Low levels of a shifted logarithmic potential, bounded by tangent power laws

In the continuum in three dimensions, H = −∇² + V(r) (ħ = 1, mass ½), with V(r) = 10 ln(1 + r). A level (n,ℓ) has n radial nodes and angular momentum ℓ. Bound (0,0), (0,1), (1,0), (1,1), (0,3), (2,0), (1,2), (0,4) and (2,1), with errors relative to each level's kinetic energy.

Bounds are rounded outwards (lower ones down, upper ones up). Errors and gaps come from the printed numbers.

Here V′ = 10/(1 + r) is positive, and V″ = −10/(1 + r)². If V is a convex function of h(r), each tangent c + a h lies below V and bounds every level from below, by min–max. Concavity gives upper bounds. Any contact radius t is valid. The tables round the best t, and give the tangent's a and c, the level in the potential a h, and the bound that results. Errors are measured from the middle of the node count's intervals, in the last table.

For h = −1/r, rV″ + 2V′ = 10(2 + r)/(1 + r)² is positive, so V is convex in h. Then a = 10t²/(1 + t) and c = 10(ln(1 + t) + t/(1 + t)). The Coulomb levels give E ≥ c − 0.25a²/N², with N = n + ℓ + 1. This is best where t³V′ = 10t³/(1 + t) equals 2N².
level | N | t | a | c | level of a h | lower | error
(0,0) | 1 | 0.7 | 2.8824 | 9.424 | −2.077 | 7.34 | 53%
(0,1) | 2 | 1.21 | 6.625 | 13.405 | −2.743 | 10.66 | 27%
(1,0) | 2 | 1.21 | 6.625 | 13.405 | −2.743 | 10.66 | 75%
(1,1) | 3 | 1.69 | 10.617 | 16.178 | −3.131 | 13.04 | 51%
(0,3) | 4 | 2.2 | 15.125 | 18.507 | −3.574 | 14.93 | 13%
(2,0) | 3 | 1.69 | 10.617 | 16.178 | −3.131 | 13.04 | 82%
(1,2) | 4 | 2.2 | 15.125 | 18.507 | −3.574 | 14.93 | 38%
(0,4) | 5 | 2.6 | 18.778 | 20.032 | −3.526 | 16.50 | 10%
(2,1) | 4 | 2.2 | 15.125 | 18.507 | −3.574 | 14.93 | 62%

For h = r², rV″ − V′ = −10(1 + 2r)/(1 + r)² is negative, so V is concave in h. Then a = 5/(t(1 + t)) and c = 10 ln(1 + t) − 5t/(1 + t). The oscillator gives E ≤ c + M√a, with M = 4n + 2ℓ + 3. This is best where t³V′ = 10t³/(1 + t) equals 0.5M².
level | M | t | a | c | level of a h | upper | error
(0,0) | 3 | 0.96 | 2.6573 | 4.2805 | 4.8904 | 9.18 | 29%
(0,1) | 5 | 1.45 | 1.4075 | 6.002 | 5.932 | 11.94 | 19%
(1,0) | 7 | 1.93 | 0.8842 | 7.457 | 6.582 | 14.04 | 36%
(1,1) | 9 | 2.4 | 0.6127 | 8.708 | 7.045 | 15.76 | 31%
(0,3) | 9 | 2.4 | 0.6127 | 8.708 | 7.045 | 15.76 | 11%
(2,0) | 11 | 2.9 | 0.4421 | 9.892 | 7.314 | 17.21 | 40%
(1,2) | 11 | 2.9 | 0.4421 | 9.892 | 7.314 | 17.21 | 27%
(0,4) | 11 | 2.9 | 0.4421 | 9.892 | 7.314 | 17.21 | 9.3%
(2,1) | 13 | 3.3 | 0.3524 | 10.749 | 7.717 | 18.47 | 37%

For h = ln r, rV″ + V′ = 10/(1 + r)² is positive, so V is convex in h. Then a = 10t/(1 + t) and c = 10(ln(1 + t) − t ln(t)/(1 + t)). By scaling, E ≥ c + a[ε − ½ ln a], where ε is a node-count bound for −∇² + ln r.
level | ε | t | a | c | level of a h | lower | error
(0,0) | 1.0443 | 0.81 | 4.475 | 6.876 | 1.320 | 8.19 | 15%
(0,1) | 1.6411 | 1.31 | 5.671 | 6.841 | 4.386 | 11.22 | 6.9%
(1,0) | 1.8474 | 1.56 | 6.094 | 6.690 | 5.751 | 12.44 | 16%
(1,1) | 2.1509 | 2 | 6.667 | 6.365 | 8.016 | 14.38 | 10%
(0,3) | 2.2841 | 2.3 | 6.9697 | 6.1341 | 9.1534 | 15.287 | 2.6%
(2,0) | 2.2896 | 2.3 | 6.970 | 6.134 | 9.192 | 15.32 | 15%
(1,2) | 2.3874 | 2.5 | 7.1429 | 5.983 | 10.031 | 16.01 | 7.2%
(0,4) | 2.4971 | 2.7 | 7.29730 | 5.8353 | 10.9704 | 16.805 | 1.8%
(2,1) | 2.4909 | 2.7 | 7.2973 | 5.835 | 10.925 | 16.76 | 11%

For h = r, V″ = −10/(1 + r)² is negative, so V is concave in h. Then a = 10/(1 + t) and c = 10(ln(1 + t) − t/(1 + t)). By scaling, E ≤ c + ε a^(2/3), where ε is a node-count bound for −∇² + r.
level | ε | t | a | c | level of a h | upper | error
(0,0) | 2.3382 | 0.9 | 5.263 | 1.682 | 7.075 | 8.76 | 10%
(0,1) | 3.3613 | 1.39 | 4.184 | 2.897 | 8.728 | 11.63 | 7.6%
(1,0) | 4.088 | 1.78 | 3.597 | 3.822 | 9.597 | 13.42 | 16%
(1,1) | 4.8845 | 2.2 | 3.1250 | 4.757 | 10.440 | 15.20 | 14%
(0,3) | 5.051 | 2.3 | 3.0303 | 4.970 | 10.577 | 15.55 | 5.1%
(2,0) | 5.5206 | 2.6 | 2.7778 | 5.587 | 10.909 | 16.50 | 19%
(1,2) | 5.6298 | 2.7 | 2.7027 | 5.786 | 10.923 | 16.71 | 13%
(0,4) | 5.7945 | 2.8 | 2.6316 | 5.982 | 11.045 | 17.03 | 4.3%
(2,1) | 6.2077 | 3.1 | 2.4390 | 6.549 | 11.248 | 17.80 | 18%

A validated node count gives the true levels. They are shown with the gap between the best bounds above, the uncertified kinetic energy and mean radius, and the local power 1 + rV″/V′ there:
level | E between | envelope gap | ⟨T⟩ | ⟨r⟩ | power
(0,0) | 8.529 and 8.530 | 25% | 2.26 | 0.916 | 0.52
(0,1) | 11.415 and 11.416 | 14% | 2.83 | 1.41 | 0.41
(1,0) | 12.937 and 12.938 | 32% | 3.03 | 1.82 | 0.35
(1,1) | 14.723 and 14.724 | 25% | 3.31 | 2.28 | 0.30
(0,3) | 15.3757 and 15.3758 | 7.6% | 3.45 | 2.35 | 0.30
(2,0) | 15.842 and 15.843 | 34% | 3.43 | 2.68 | 0.27
(1,2) | 16.263 and 16.264 | 20% | 3.53 | 2.74 | 0.27
(0,4) | 16.8715 and 16.8716 | 6.2% | 3.65 | 2.82 | 0.26
(2,1) | 17.149 and 17.150 | 29% | 3.60 | 3.13 | 0.24

Of the eight steps between these levels in order of energy, the envelopes prove (0,0) < (0,1), (0,1) < (1,0), (1,0) < (1,1), (1,1) < (0,3) and (1,2) < (0,4). Convexity in −1/r itself (Baumgartner–Grosse–Martin) puts (1,0) above (0,1), (2,0) above (1,1), (1,2) above (0,3) and (2,1) above (1,2), in fact by 1.5, 1.1, 0.89 and 0.89. Concavity in r² puts (1,1) below (0,3), (2,0) below (1,2) and (1,2) below (0,4), in fact by 0.65, 0.42 and 0.61.